A wire network of eight cells at flux 2/5 per square

1 1 2 ·
3 4 · ·
3 5 · ·
6 7 7 8

Equal digits mark the unit squares of one cell, and thin wires follow the cells' outlines. With f = 2/5 flux quanta per square, bound the lowest eigenvalue λ of (−i d/ds − a)², where a is the vector potential along a wire and junctions are Kirchhoff. In a superconductor, λ sets the Little–Parks shift of Tc.

Bounds are rounded outwards (lower ones down, upper ones up). Percentages come from the printed bounds.

From the picture's lower left corner, the junctions are at A(2, 4), B(0, 3), C(1, 3), D(2, 3), E(1, 2), F(2, 2), G(0, 1), H(1, 1), I(2, 1), J(3, 1), K(1, 0), L(3, 0). A ring of length P whose flux is δ from an integer costs at least (2πδ/P)². Share out each wire's kinetic energy among rings:

cells enclosed | wires | P | flux | level | share | share×level ≥
1 | AB AD BC CD | 6 | 4/5 | π²/225 | 1/4 | 0.0109
2 | AD AD′ | 4 | 2/5 | π²/25 | 1/4 | 0.0986
7 | HI HK IJ JL KL | 6 | 4/5 | π²/225 | 1/4 | 0.0109
8 | JL JL′ | 4 | 2/5 | π²/25 | 1/4 | 0.0986
1, 3 | AB AD BG CD CE EH GH | 10 | 8/5 | 4π²/625 | 1/4 | 0.0157
1, 2, 4 | AB AD′ BC CE DF EF | 10 | 8/5 | 4π²/625 | 1/4 | 0.0157
3, 4, 6 | BC BG CD DF EF EH GK HK | 10 | 8/5 | 4π²/625 | 1/4 | 0.0157
3, 5, 6 | BC BG CE EF FI GK HI HK | 10 | 8/5 | 4π²/625 | 1/4 | 0.0157
4, 5, 7 | CD CE DF EH FI HK IJ JL KL | 10 | 8/5 | 4π²/625 | 1/4 | 0.0157
5, 6, 7 | EF EH FI GH GK IJ JL KL | 10 | 8/5 | 4π²/625 | 1/4 | 0.0157
6, 7, 8 | GH GK HI IJ JL′ KL | 10 | 8/5 | 4π²/625 | 1/4 | 0.0157
1, 3, 4, 5 | AB AD BG DF FI GH HI | 10 | 12/5 | 4π²/625 | 1/4 | 0.0157

No wire's shares may exceed 1 in all, and each wire collects share×level from every ring through it. The phase θ is for later.

wire | cells beside it | ℓ | θ = 2πf∫x dy | share used | cost per probability
AB | 1 | 3 | 0 | 1 | 0.0109 + 0.0157 + 0.0157 + 0.0157 = 0.0580
AD | 1, 2 | 1 | −8π/5 | 1 | 0.0109 + 0.0986 + 0.0157 + 0.0157 = 0.1409
AD′ | 2 | 3 | −12π/5 | 1/2 | 0.0986 + 0.0157 = 0.1143
BC | 1, 3 | 1 | 0 | 1 | 0.0109 + 0.0157 + 0.0157 + 0.0157 = 0.0580
BG | 3 | 2 | 0 | 1 | 0.0157 + 0.0157 + 0.0157 + 0.0157 = 0.0628
CD | 1, 4 | 1 | 0 | 1 | 0.0109 + 0.0157 + 0.0157 + 0.0157 = 0.0580
CE | 3, 4 | 1 | −4π/5 | 1 | 0.0157 + 0.0157 + 0.0157 + 0.0157 = 0.0628
DF | 4 | 1 | −8π/5 | 1 | 0.0157 + 0.0157 + 0.0157 + 0.0157 = 0.0628
EF | 4, 5 | 1 | 0 | 1 | 0.0157 + 0.0157 + 0.0157 + 0.0157 = 0.0628
EH | 3, 5 | 1 | −4π/5 | 1 | 0.0157 + 0.0157 + 0.0157 + 0.0157 = 0.0628
FI | 5 | 1 | −8π/5 | 1 | 0.0157 + 0.0157 + 0.0157 + 0.0157 = 0.0628
GH | 3, 6 | 1 | 0 | 1 | 0.0157 + 0.0157 + 0.0157 + 0.0157 = 0.0628
GK | 6 | 2 | 0 | 1 | 0.0157 + 0.0157 + 0.0157 + 0.0157 = 0.0628
HI | 5, 7 | 1 | 0 | 1 | 0.0109 + 0.0157 + 0.0157 + 0.0157 = 0.0580
HK | 6, 7 | 1 | −4π/5 | 1 | 0.0109 + 0.0157 + 0.0157 + 0.0157 = 0.0580
IJ | 7 | 1 | 0 | 1 | 0.0109 + 0.0157 + 0.0157 + 0.0157 = 0.0580
JL | 7, 8 | 1 | −12π/5 | 1 | 0.0109 + 0.0986 + 0.0157 + 0.0157 = 0.1409
JL′ | 8 | 3 | −16π/5 | 1/2 | 0.0986 + 0.0157 = 0.1143
KL | 7 | 2 | 0 | 1 | 0.0109 + 0.0157 + 0.0157 + 0.0157 = 0.0580

The cheapest wire bounds the whole, so λ ≥ 0.0580, set by AB, BC, CD, HI, HK, IJ and KL. From above, London's trial state has constant modulus. If its phase winds (1, 0, 1, 0, 0, 0, 1, 0) times around the cells, its loop currents 2πj obey Kirchhoff's equations, with lengths as resistances and winding − flux as the source:

6j₁ − j₂ − j₃ − j₄ = 1 − 4/5
−j₁ + 4j₂ = −2/5
−j₁ + 6j₃ − j₄ − j₅ − j₆ = 1 − 4/5
−j₁ − j₃ + 4j₄ − j₅ = −2/5
−j₃ − j₄ + 4j₅ − j₇ = −2/5
−j₃ + 4j₆ − j₇ = −2/5
−j₅ − j₆ + 6j₇ − j₈ = 1 − 4/5
−j₇ + 4j₈ = −2/5

Thus j ≈ (−0.0163, −0.1041, −0.0405, −0.1532, −0.1560, −0.1177, −0.0302, −0.1076), and Σj×(right side) ≈ 0.2380. Times 4π², over the total length 28, this gives λ ≤ 0.3356. The windings (1, 0, 1, 1, 0, 0, 1, 0) give the next-lowest value, 0.3488.

Solving on each wire gives an exact count. The levels below k² number Σ⌊kℓ/π⌋ plus the negative pivots of the Hermitian matrix with diagonal Σ cot kℓ and off-diagonals −Σexp(iθ)/sin kℓ.

Here every kℓ is below π, so only the pivots count.

k | pivots, A to L | count
0.4675 | 2.32, 2.45, 3.93, 3.14, 3.97, 3.68, 1.66, 2.24, 4.09, 2.93, 0.953, 0.015 | 0
0.4676 | 2.32, 2.44, 3.93, 3.14, 3.97, 3.68, 1.65, 2.23, 4.09, 2.93, 0.939, −0.018 | 1

The count gives 0.218556 ≤ λ ≤ 0.218650. The rings reach 27% of that upper bound, and London's exceeds it by 53%.

The three methods at this and other fields:

flux f | rings' bound, best shares | λ | London's bound | windings
1/12 | 0.0351 | 0.0690 to 0.0691 | 0.0725 | (0, 0, 0, 0, 0, 0, 0, 0)
1/6 | 0.0872 | 0.173 to 0.174 | 0.203 | (0, 0, 1, 0, 0, 0, 0, 0)
1/4 | 0.106 | 0.206 to 0.207 | 0.227 | (1, 0, 1, 0, 0, 0, 1, 0)
1/3 | 0.0765 | 0.197 to 0.198 | 0.230 | (1, 0, 1, 0, 0, 0, 1, 0)
2/5 | 0.0605 | 0.218556 to 0.218650 | 0.336 | (1, 0, 1, 0, 0, 0, 1, 0)
5/12 | 0.0580 | 0.220 to 0.221 | 0.338 | (1, 0, 1, 0, 1, 0, 1, 0)
1/2 | 0.124 | 0.227 to 0.228 | 0.412 | (1, 0, 1, 1, 0, 1, 1, 0)